Density-matrix bounds for trans-diphosphene (HPPH) as H1–P1–P2 bends, (8e, 7o)

The model geometry is planar C2h, with these bond lengths in Å: P1–P2 2.03; P1–H1, P2–H2 1.44. Angle: H1–P1–P2 94°. Dihedral: H1–P1–P2–H2 180°. From there the angle H1–P1–P2 is set to θ = 75°, 90°, 105°, 120°, 135° and 150°, the two arms turning rigidly in the molecular plane. At each point H is the Coulomb Hamiltonian of 8 electrons in the 7 natural orbitals of a ¹A′ CASSCF/def2-SVP solution, with 12 inner orbitals (10 a′, 2 a″) kept full. This finite model is defined by its integrals in double precision, and its lower bounds say nothing about the continuum.

Orbitals at 90° (Cs labels; main atomic weights):
1 (a′): mainly s; P1 3s 76%, P2 3p 11%
2 (a′): σ(P1–H1); P1 3p 60%, H1 1s 28%
3 (a′): σ(P1–P2); P1 3p 46%, P2 3p 32%
4 (a″): π(P1–P2); P2 3p 50%, P1 3p 49%
5 (a″): π*(P1–P2); P1 3p 50%, P2 3p 50%
6 (a′): σ*(P1–H1, P1–P2); P1 3p 52%, P2 3p 22%
7 (a′): σ*(P1–H1, P1–P2); P1 3p 33%, H1 1s 28%, P2 3p 16%

E(θ) is H's lowest singlet eigenvalue, in millihartree (mEh) from −682.391 hartree. The correlation energy will mean its depth below the restricted Hartree–Fock solution of H that is reached from Φ, the closed-shell determinant of these orbitals with most weight in that state. How do the lower bounds hold up along this path, and do MP2 or coupled cluster fall below them?

Energy bounds are rounded outwards (lower ones down, upper ones up), and MP2, CCSD and CCSD(T) energies towards E. The bounds' gaps, and the percentages that follow, come from the printed numbers.

⟨H⟩ is linear in the one- and two-electron density matrices (the moments), so its minimum under conditions that every state obeys is a lower bound, here certified in interval arithmetic. The minimizing moments are called the optimum. With annihilators a, occupations n = a†a and their total N, ⟨B†B⟩ ≥ 0 for any linear combination B of monomials aa (D), a†a† (Q) or a†a (G). For aaa (T1) or a†aa (T2), the three-electron terms cancel in ⟨B†B + BB†⟩ ≥ 0. The moments are spin-invariant, and obey the sum rules ⟨X(N − 8)⟩ = ⟨XS_z⟩ = 0 for X = 1 or a†a.

Full CI gives the trial state Ψ (¹A′), which is numerically exact, so the gaps below are the lower bounds' own slack.
θ | natural occupations | weight of Φ | correlation energy | E ≤
75° | 1.99 1.97 1.97 1.89 0.11 0.04 0.02 | 0.91 | 71.9 | −57.037
90° | 1.99 1.97 1.97 1.89 0.11 0.04 0.02 | 0.92 | 69.6 | −69.219
105° | 1.99 1.97 1.97 1.89 0.11 0.03 0.03 | 0.92 | 69.0 | −67.435
120° | 1.99 1.97 1.97 1.89 0.12 0.03 0.03 | 0.91 | 69.7 | −54.150
135° | 1.99 1.97 1.97 1.89 0.12 0.04 0.02 | 0.91 | 71.4 | −31.494
150° | 1.99 1.97 1.96 1.89 0.12 0.05 0.02 | 0.91 | 73.5 | −2.642

Lower bounds, with each gap as a share of the correlation energy:
θ | DQ | DQG | DQG+T1 | DQG+T1+T2
75° | −254.7 (275%) | −65.88 (12%) | −60.35 (4.6%) | −57.317 (0.39%)
90° | −226.9 (227%) | −77.84 (12%) | −72.50 (4.7%) | −69.454 (0.34%)
105° | −213.6 (212%) | −76.59 (13%) | −71.13 (5.4%) | −67.677 (0.35%)
120° | −205.6 (217%) | −63.79 (14%) | −58.19 (5.8%) | −54.418 (0.38%)
135° | −192.9 (226%) | −41.39 (14%) | −35.80 (6.0%) | −31.800 (0.43%)
150° | −175.6 (235%) | −12.61 (14%) | −7.13 (6.1%) | −3.005 (0.49%)
mean seconds | 0.09 | 0.2 | 0.3 | 2.1

Next is the DQG optimum, uncertified. An eigenvalue is the least value of a condition's mean square over B with coefficients of norm 1 (– if above −10⁻⁵).
θ | DQG gap | largest difference from Ψ's occupations | T1 eigenvalue | T2 eigenvalue | gap closed by T1
75° | 8.843 | 0.024 | −0.0072 | −0.011 | 63%
90° | 8.621 | 0.023 | −0.0073 | −0.012 | 62%
105° | 9.155 | 0.023 | −0.0074 | −0.012 | 60%
120° | 9.64 | 0.023 | −0.0077 | −0.012 | 58%
135° | 9.896 | 0.023 | −0.0076 | −0.011 | 56%
150° | 9.968 | 0.023 | −0.0080 | −0.011 | 55%

At 90°, Ψ has the leading weights |2222000⟩ 0.915, |2220200⟩ 0.045, |2211110⟩ 0.0084 (digits are occupations of that point's natural orbitals, in order). The DQG optimum violates T2, for example on orbitals 2 [σ(P1–H1)], 3 [σ(P1–P2)], 5 [π*(P1–P2)] and 6, 7 [σ*(P1–H1, P1–P2)]. Take B₁ = a†₅↓a₇↑a₃↑, B₂ = a†₅↓a₆↑a₂↑ and B₃ = a†₅↓a₇↑a₂↑ (braces are anticommutators).
rounded mean of | Ψ | DQG
{B₁†, B₁} = n₃↑(1−n₅↓)n₇↑ + (1−n₃↑)n₅↓(1−n₇↑) = n₅↓ − n₃↑n₅↓ + n₃↑n₇↑ − n₅↓n₇↑ | 0.0101 | 0.0085
{B₂†, B₂} = n₂↑(1−n₅↓)n₆↑ + (1−n₂↑)n₅↓(1−n₆↑) | 0.0092 | 0.0061
{B₃†, B₃} = n₂↑(1−n₅↓)n₇↑ + (1−n₂↑)n₅↓(1−n₇↑) | 0.0048 | 0.0048
{B₁†, B₂} = [(1−n₅↓) + n₅↓]a†₃↑a†₇↑a₆↑a₂↑ = a†₃↑a†₇↑a₆↑a₂↑ | 0.0066 | 0.0074
{B₁†, B₃} = [(1−n₅↓)n₇↑ − n₅↓(1−n₇↑)]a†₃↑a₂↑ = −(n₅↓ − n₇↑)a†₃↑a₂↑ | 0.0029 | 0.0024
{B₂†, B₃} = [n₂↑(1−n₅↓) − (1−n₂↑)n₅↓]a†₆↑a₇↑ = (n₂↑ − n₅↓)a†₆↑a₇↑ | −0.0005 | −0.0021
For B = B₁ − B₂ − B₃, the last column gives ⟨B†B + BB†⟩ = 0.0085 + 0.0061 + 0.0048 − 2×0.0074 − 2×0.0024 − 2×0.0021 = −0.0044, against 0.0041 in Ψ. Alone, this 3×3 block gives E ≥ −77.78, closing 0.7% of the gap.

That optimum also violates T1, for example on orbitals 1 [mainly s], 2 [σ(P1–H1)], 3 [σ(P1–P2)] and 6 [σ*(P1–H1, P1–P2)]. Take B₁ = a₆↑a₃↑a₁↑ and B₂ = a₆↑a₃↑a₂↑.
rounded mean of | Ψ | DQG
{B₁†, B₁} = n₁↑n₃↑n₆↑ + (1−n₁↑)(1−n₃↑)(1−n₆↑) = 1 − n₁↑ − n₃↑ − n₆↑ + n₁↑n₃↑ + n₁↑n₆↑ + n₃↑n₆↑ | 0.0063 | 0.0032
{B₂†, B₂} = n₂↑n₃↑n₆↑ + (1−n₂↑)(1−n₃↑)(1−n₆↑) | 0.0021 | 0.0000
{B₁†, B₂} = [n₃↑n₆↑ − (1−n₃↑)(1−n₆↑)]a†₁↑a₂↑ = −(1 − n₃↑ − n₆↑)a†₁↑a₂↑ | 0.0011 | 0.0022
In the last column B₂ has a mean square of about zero, which by Cauchy–Schwarz leaves no room for such a cross term. For B = B₁ − 2B₂, ⟨B†B + BB†⟩ = 0.0032 + 4×0.0000 − 4×0.0022 = −0.0056, against 0.0103 in Ψ. Alone, this 2×2 block gives E ≥ −77.81, closing 0.3% of the gap.

At 150°, where the DQG gap is largest in mEh, Ψ has the leading weights |2222000⟩ 0.907, |2220200⟩ 0.045, |2202020⟩ 0.0088. The DQG optimum violates T1, for example on orbitals 2 [σ(P1–H1, P1–P2)] and 6, 7 [σ*(P1–H1, P1–P2)]. For B = a₇↑a₆↑a₂↑, {B†, B} = n₂↑n₆↑n₇↑ + (1−n₂↑)(1−n₆↑)(1−n₇↑) = 1 − n₂↑ − n₆↑ − n₇↑ + n₂↑n₆↑ + n₂↑n₇↑ + n₆↑n₇↑ has the mean 0.001 in Ψ, but −0.003 in that optimum. Alone, this inequality gives E ≥ −12.34, closing 2.7% of the gap.

That optimum also violates T2, for example on orbitals 2 [σ(P1–H1, P1–P2)], 5 [π*(P1–P2)] and 7 [σ*(P1–H1, P1–P2)]. Take B₁ = a†₅↓a₇↑a₂↓ and B₂ = a†₅↑a₇↑a₂↑.
rounded mean of | Ψ | DQG
{B₁†, B₁} = n₂↓(1−n₅↓)n₇↑ + (1−n₂↓)n₅↓(1−n₇↑) = n₅↓ − n₂↓n₅↓ + n₂↓n₇↑ − n₅↓n₇↑ | 0.0073 | 0.0019
{B₂†, B₂} = n₂↑(1−n₅↑)n₇↑ + (1−n₂↑)n₅↑(1−n₇↑) | 0.0071 | 0.0015
{B₁†, B₂} = −[n₇↑ + (1−n₇↑)]a†₂↓a†₅↑a₅↓a₂↑ = −a†₂↓a†₅↑a₅↓a₂↑ | −0.0015 | −0.0037
In the last column the cross term's size exceeds the Cauchy–Schwarz limit √(0.0019×0.0015) = 0.0017. For B = B₁ + B₂, ⟨B†B + BB†⟩ = 0.0019 + 0.0015 − 2×0.0037 = −0.0040, against 0.0114 in Ψ. Alone, this 2×2 block gives E ≥ −12.59, closing 0.2% of the gap.

MP2, CCSD (iterated from the CISD amplitudes) and CCSD(T) are floating-point values for the same H, on the restricted Hartree–Fock solution that Φ relaxes to.
θ | HOMO–LUMO gap (hartree) | MP2 | CCSD | CCSD(T)
75° | 0.40 | −39.0 | −56.21 | −56.64
90° | 0.40 | −50.3 | −68.53 | −68.86
105° | 0.40 | −48.1 | −66.76 | −67.08
120° | 0.40 | −34.4 | −53.42 | −53.78
135° | 0.39 | −11.1 | −30.67 | −31.09
150° | 0.38 | 18.9 | −1.70 | −2.20
All the values shown lie above the upper bounds, and so above E.

One point's lower bound and another's upper bound enclose E(150°) − E(90°), which the trial energies put at 66.577.
conditions | at least | at most | width over that
DQG | −12.61 − (−69.219) = 56.609 | −2.642 − (−77.84) = 75.198 | 28%
DQG+T1 | −7.13 − (−69.219) = 62.089 | −2.642 − (−72.50) = 69.858 | 12%
DQG+T1+T2 | −3.005 − (−69.219) = 66.214 | −2.642 − (−69.454) = 66.812 | 0.90%
DQG+T1+T2 proves that 90° is the lowest of these points in this orbital space, whereas DQG+T1 cannot rule out 105°.